A waveguide of width 3 with four bulges

x | 0 | 2 | 8 | 11 | 15 | 16 | 18 | 19 | 22 | 23 | 25 | 31 | 33
ceiling | 3 | 4 | 3 | 3 | 1 | −2 | 1 | −1 | 0 | 0 | −4 | −3 | −4
floor | 0 | −2 | −1 | −2 | −3 | −5 | −4 | −3 | −2 | −4 | −5 | −6 | −7

Two hard walls run straight between these heights, and level beyond them. Bound the eigenvalues λₙ of −∇² below the continuum.

Bounds are rounded outwards (lower ones down, upper ones up), and all levels with the potential V are rounded down. Gaps and percentages come from the printed numbers, and those over 300% keep two significant digits.

The continuum's edge is π²/9 = 1.096623. A cross-section of width w costs at least V = π²/w², so the lowest level of −f″ + Vf is a lower bound. Trial states f(x) times the local transverse ground state instead see W = V + (π²(a² + ab + b²)/3 + (a − b)²/4)/w², where a and b are the floor's and ceiling's slopes. So every level of −f″ + Wf is an upper bound (Born–Huang).

x | w | a, b | Ww²
0 to 2 | 3 to 6 | −1, 1/2 | 5π²/4 + 9/16 = 12.90
2 to 8 | 6 to 4 | 1/6, −1/6 | 109π²/108 + 1/36 = 9.989
8 to 11 | 4 to 5 | −1/3, 0 | 28π²/27 + 1/36 = 10.26
11 to 15 | 5 to 4 | −1/4, −1/2 | 55π²/48 + 1/64 = 11.32
15 to 16 | 4 to 3 | −2, −3 | 22π²/3 + 1/4 = 72.63
16 to 18 | 3 to 5 | 1/2, 3/2 | 25π²/12 + 1/4 = 20.81
18 to 19 | 5 to 2 | 1, −2 | 2π² + 9/4 = 21.99
19 to 22 | 2 | 1/3, 1/3 | 10π²/9 = 10.97
22 to 23 | 2 to 4 | −2, 0 | 7π²/3 + 1 = 24.03
23 to 25 | 4 to 1 | −1/2, −2 | 11π²/4 + 9/16 = 27.70
25 to 31 | 1 to 3 | −1/6, 1/6 | 109π²/108 + 1/36 = 9.989
31 to 33 | 3 | −1/2, −1/2 | 5π²/4 = 12.34

At the energy edge − κ², the solution that decays on the left starts with f′/f = κ. By Sturm, a level lies lower exactly if f has a node or ends with f′/f < −κ. In unit steps, integrate with each step's least V at κ = 0.83, and with its largest W at κ = 0.75. The integration carries unrounded values.

to x | w there | least V | f′/f | largest W | f′/f
1 | 9/2 | 0.487 | 0.502 | 1.433 | 0.916
2 | 6 | 0.274 | 0.237 | 0.637 | 0.538
3 | 17/3 | 0.274 | 0.078 | 0.311 | 0.188
4 | 16/3 | 0.307 | −0.024 | 0.351 | −0.006
5 | 5 | 0.347 | −0.088 | 0.400 | −0.148
6 | 14/3 | 0.395 | −0.111 | 0.459 | −0.266
7 | 13/3 | 0.453 | −0.074 | 0.532 | −0.365
8 | 4 | 0.526 | 0.042 | 0.624 | −0.429
9 | 13/3 | 0.526 | 0.150 | 0.641 | −0.556
10 | 14/3 | 0.453 | 0.170 | 0.547 | −1.218
11 | 5 | 0.395 | 0.134 | 0.471 | node
12 | 19/4 | 0.395 | 0.106 | 0.502 | –
13 | 9/2 | 0.437 | 0.123 | 0.559 | –
14 | 17/4 | 0.487 | 0.179 | 0.627 | –
15 | 4 | 0.546 | 0.266 | 0.708 | –
16 | 3 | 0.617 | 0.370 | 8.070 | –
17 | 4 | 0.617 | 0.420 | 2.312 | –
18 | 5 | 0.395 | 0.286 | 1.301 | –
19 | 2 | 0.395 | 0.212 | 5.497 | –
20 | 2 | 2.467 | 1.319 | 2.742 | –
21 | 2 | 2.467 | 1.428 | 2.742 | –
22 | 2 | 2.467 | 1.435 | 2.742 | –
23 | 4 | 0.617 | 0.696 | 6.007 | –
24 | 5/2 | 0.617 | 0.540 | 4.433 | –
25 | 1 | 1.579 | 1.002 | 27.704 | –
26 | 4/3 | 5.552 | 2.249 | 9.989 | –
27 | 5/3 | 3.553 | 1.786 | 5.619 | –
28 | 2 | 2.467 | 1.453 | 3.596 | –
29 | 7/3 | 1.813 | 1.208 | 2.497 | –
30 | 8/3 | 1.388 | 1.018 | 1.835 | –
31 | 3 | 1.097 | 0.863 | 1.405 | –
32 | 3 | 1.097 | 0.836 | 1.371 | –
33 | 3 | 1.097 | 0.831 | 1.371 | –

The first ends above −0.83 with no node, so no level is below 0.4077. The second has a node, so λ₁ ≤ 0.5342. These and finer steps give these levels, where with V only the first is a bound:

step | levels with V | with W
1 | 0.4242, 0.5187, 0.6719, 0.7899, 0.9829 | 0.5256, 0.6581, 0.9005
1/4 | 0.4499, 0.5467, 0.7298, 0.8664, 1.0431 | 0.4907, 0.6243, 0.8478, 1.09493
1/32 | 0.4583, 0.5553, 0.7460, 0.8940, 1.0680 | 0.4815, 0.6155, 0.8341, 1.0827

Cutting off a lead 1.5 widths down with a Robin wall of coefficient κ leaves a tail that costs at least its threshold minus κ². So λₙ is at least the smaller of that and the cut region's n-th level, which finite elements bound by Lehmann–Goerisch. The same functions, with tails that decay at the rate κ, give upper bounds. Binding is the edge minus the upper bound.

n | κ | lower | upper | binding/edge | gap/binding
1 | 0.7878 | 0.475849 | 0.475851 | 56.6% | 0.00032%
2 | 0.6992 | 0.607573 | 0.607575 | 44.6% | 0.00041%
3 | 0.5299 | 0.815725 | 0.815727 | 25.6% | 0.00071%
4 | 0.2166 | 1.04965 | 1.04966 | 4.28% | 0.021%

Neumann cuts at x = 0 and 33 leave level 5 at or above 1.319, so exactly four levels lie below the edge. Of the binding energies of the first four, in steps of 1/32, V gives 103%, 111%, 125% and 430%, and W gives 99%, 98%, 93% and 30%. The stepped V also has one spurious level.